Five spins coupled to two boson modes

X and Z are Pauli matrices, a string is a product of them, and a₁ and a₂ annihilate bosons. Enclose the lowest eigenvalue E₀ of
  (a) H = −4X₁ − 4X₂ − 2X₃ − 3X₄ − 4X₅ + a₁†a₁ + (a₁ + a₁†)(2Z₁ + Z₂ + Z₃ + Z₄) + a₂†a₂ + (a₂ + a₂†)(−Z₁ − Z₃ + 2Z₅)
  (b) H = −2X₁ − 2X₂ − 2X₃ − 3X₄ − 2X₅ + 4a₁†a₁ + (a₁ + a₁†)(2Z₁ + Z₂ + Z₃ + Z₄) + a₂†a₂ + (a₂ + a₂†)(Z₁ + 2Z₃ + Z₅)
  (c) H = −X₁ − X₂ − 3X₃ − 3X₄ − 4X₅ + 2a₁†a₁ + (a₁ + a₁†)(Z₁ + 2Z₂ + 2Z₃ + Z₄) + 4a₂†a₂ + (a₂ + a₂†)(−Z₁ − Z₃ + Z₅)

Bounds are rounded outwards (lower ones down, upper ones up). Percentages come from the rounded numbers as printed.

(a) A mode of frequency ω that couples to a spin operator Q has ωa†a + (a + a†)Q = ω(a + Q/ω)†(a + Q/ω) − Q²/ω. The first term is nonnegative, and is dropped. Here Q²/ω is
  (2Z₁ + Z₂ + Z₃ + Z₄)²/1 = 7 + 4Z₁Z₂ + 4Z₁Z₃ + 4Z₁Z₄ + 2Z₂Z₃ + 2Z₂Z₄ + 2Z₃Z₄, for a₁
  (−Z₁ − Z₃ + 2Z₅)²/1 = 6 + 2Z₁Z₃ − 4Z₁Z₅ − 4Z₃Z₅, for a₂
so H ≥ −13 + K, with K = −4X₁ − 4X₂ − 2X₃ − 3X₄ − 4X₅ − 4Z₁Z₂ − 6Z₁Z₃ − 4Z₁Z₄ − 2Z₂Z₃ − 2Z₂Z₄ − 2Z₃Z₄ + 4Z₁Z₅ + 4Z₃Z₅. On any set of mutually anticommuting strings P, Σ⟨P⟩² ≤ 1, because the operator Σ⟨P⟩P has the mean Σ⟨P⟩² and squares to that same number. These inequalities can be added with weights. The weighted sets
  2 × {X₁, Z₁Z₂}
  4 × {X₂, Z₁Z₂}
  8 × {X₁, Z₁Z₃}
  1 × {X₃, Z₁Z₃}
  3 × {X₂, Z₂Z₃}
  6 × {X₄, Z₁Z₄}
  3 × {X₂, Z₂Z₄}
  2 × {X₃, Z₃Z₄}
  1 × {X₄, Z₃Z₄}
  6 × {X₅, Z₁Z₅}
  2 × {X₃, Z₃Z₅}
  4 × {X₅, Z₃Z₅}
add up to 10⟨X₁⟩² + 10⟨X₂⟩² + 5⟨X₃⟩² + 7⟨X₄⟩² + 10⟨X₅⟩² + 6⟨Z₁Z₂⟩² + 9⟨Z₁Z₃⟩² + 6⟨Z₁Z₄⟩² + 3⟨Z₂Z₃⟩² + 3⟨Z₂Z₄⟩² + 3⟨Z₃Z₄⟩² + 6⟨Z₁Z₅⟩² + 6⟨Z₃Z₅⟩² ≤ 42. By Cauchy–Schwarz, with each squared coupling divided by its coefficient in that sum,
  ⟨K⟩² ≤ 42·(16/10 + 16/10 + 4/5 + 9/7 + 16/10 + 16/6 + 36/9 + 16/6 + 4/3 + 4/3 + 4/3 + 16/6 + 16/6) = 5366/5,
so E₀ ≥ −45.7598.

For an upper bound, give the spins (⟨Z⟩, ⟨X⟩) = (0.96, 0.28), (0.96, 0.28), (1, 0), (0.96, 0.28), (−0.96, 0.28), so that ⟨Q⟩ is 4.84 for a₁ and −3.88 for a₂. A coherent state with a = −⟨Q⟩/ω adds −⟨Q⟩²/ω, and ⟨H⟩ = −4·0.28 − 4·0.28 − 3·0.28 − 4·0.28 − 23.4256 − 15.0544 = −42.68.

Hence −45.7598 ≤ E₀ ≤ −42.68, a gap of 7.2% of the trial energy's depth below the mean over all spin states with no bosons (at 0).

(b) Here Q²/ω is
  (2Z₁ + Z₂ + Z₃ + Z₄)²/4 = 7/4 + Z₁Z₂ + Z₁Z₃ + Z₁Z₄ + (1/2)Z₂Z₃ + (1/2)Z₂Z₄ + (1/2)Z₃Z₄, for a₁
  (Z₁ + 2Z₃ + Z₅)²/1 = 6 + 4Z₁Z₃ + 2Z₁Z₅ + 4Z₃Z₅, for a₂
so H ≥ −31/4 + K, with K = −2X₁ − 2X₂ − 2X₃ − 3X₄ − 2X₅ − Z₁Z₂ − 5Z₁Z₃ − Z₁Z₄ − (1/2)Z₂Z₃ − (1/2)Z₂Z₄ − (1/2)Z₃Z₄ − 2Z₁Z₅ − 4Z₃Z₅. The weighted sets
  2 × {X₂, Z₁Z₂}
  5 × {X₁, Z₁Z₃}
  2 × {X₃, Z₁Z₃}
  1 × {X₂, Z₂Z₃}
  2 × {X₄, Z₁Z₄}
  1 × {X₄, Z₂Z₄}
  1 × {X₄, Z₃Z₄}
  3 × {X₅, Z₁Z₅}
  3 × {X₃, Z₃Z₅}
  2 × {X₅, Z₃Z₅}
add up to 5⟨X₁⟩² + 3⟨X₂⟩² + 5⟨X₃⟩² + 4⟨X₄⟩² + 5⟨X₅⟩² + 2⟨Z₁Z₂⟩² + 7⟨Z₁Z₃⟩² + 2⟨Z₁Z₄⟩² + ⟨Z₂Z₃⟩² + ⟨Z₂Z₄⟩² + ⟨Z₃Z₄⟩² + 3⟨Z₁Z₅⟩² + 5⟨Z₃Z₅⟩² ≤ 22. By Cauchy–Schwarz,
  ⟨K⟩² ≤ 22·(4/5 + 4/3 + 4/5 + 9/4 + 4/5 + 1/2 + 25/7 + 1/2 + (1/4)/1 + (1/4)/1 + (1/4)/1 + 4/3 + 16/5) = 36586/105,
so E₀ ≥ −26.4165.

For an upper bound, give the spins (⟨Z⟩, ⟨X⟩) = (0.96, 0.28), (0.8, 0.6), (1, 0), (0.6, 0.8), (0.96, 0.28), so that ⟨Q⟩ is 4.32 for a₁ and 3.92 for a₂. Then ⟨H⟩ = −2·0.28 − 2·0.6 − 3·0.8 − 2·0.28 − 0.25·18.6624 − 15.3664 = −24.752.

Hence −26.4165 ≤ E₀ ≤ −24.752, a gap of 6.7% of the trial energy's depth below the mean over all spin states with no bosons (at 0).

(c) Here Q²/ω is
  (Z₁ + 2Z₂ + 2Z₃ + Z₄)²/2 = 5 + 2Z₁Z₂ + 2Z₁Z₃ + Z₁Z₄ + 4Z₂Z₃ + 2Z₂Z₄ + 2Z₃Z₄, for a₁
  (−Z₁ − Z₃ + Z₅)²/4 = 3/4 + (1/2)Z₁Z₃ − (1/2)Z₁Z₅ − (1/2)Z₃Z₅, for a₂
so H ≥ −23/4 + K, with K = −X₁ − X₂ − 3X₃ − 3X₄ − 4X₅ − 2Z₁Z₂ − (5/2)Z₁Z₃ − Z₁Z₄ − 4Z₂Z₃ − 2Z₂Z₄ − 2Z₃Z₄ + (1/2)Z₁Z₅ + (1/2)Z₃Z₅. The weighted sets
  5 × {X₁, Z₁Z₂}
  1 × {X₂, Z₁Z₂}
  7 × {X₃, Z₁Z₃}
  4 × {X₂, Z₂Z₃}
  8 × {X₃, Z₂Z₃}
  3 × {X₄, Z₁Z₄}
  6 × {X₄, Z₂Z₄}
  6 × {X₄, Z₃Z₄}
  5 × {X₅, Z₁Z₅}
  5 × {X₅, Z₃Z₅}
add up to 5⟨X₁⟩² + 5⟨X₂⟩² + 15⟨X₃⟩² + 15⟨X₄⟩² + 10⟨X₅⟩² + 6⟨Z₁Z₂⟩² + 7⟨Z₁Z₃⟩² + 3⟨Z₁Z₄⟩² + 12⟨Z₂Z₃⟩² + 6⟨Z₂Z₄⟩² + 6⟨Z₃Z₄⟩² + 5⟨Z₁Z₅⟩² + 5⟨Z₃Z₅⟩² ≤ 50. By Cauchy–Schwarz,
  ⟨K⟩² ≤ 50·(1/5 + 1/5 + 9/15 + 9/15 + 16/10 + 4/6 + (25/4)/7 + 1/3 + 16/12 + 4/6 + 4/6 + (1/4)/5 + (1/4)/5) = 16505/42,
so E₀ ≥ −25.5737.

For an upper bound, give the spins (⟨Z⟩, ⟨X⟩) = (0.96, 0.28), (1, 0), (0.96, 0.28), (0.8, 0.6), (−0.28, 0.96), so that ⟨Q⟩ is 5.68 for a₁ and −2.2 for a₂. Then ⟨H⟩ = −0.28 − 3·0.28 − 3·0.6 − 4·0.96 − 0.5·32.2624 − 0.25·4.84 = −24.1012.

Hence −25.5737 ≤ E₀ ≤ −24.1012, a gap of 6.1% of the trial energy's depth below the mean over all spin states with no bosons (at 0).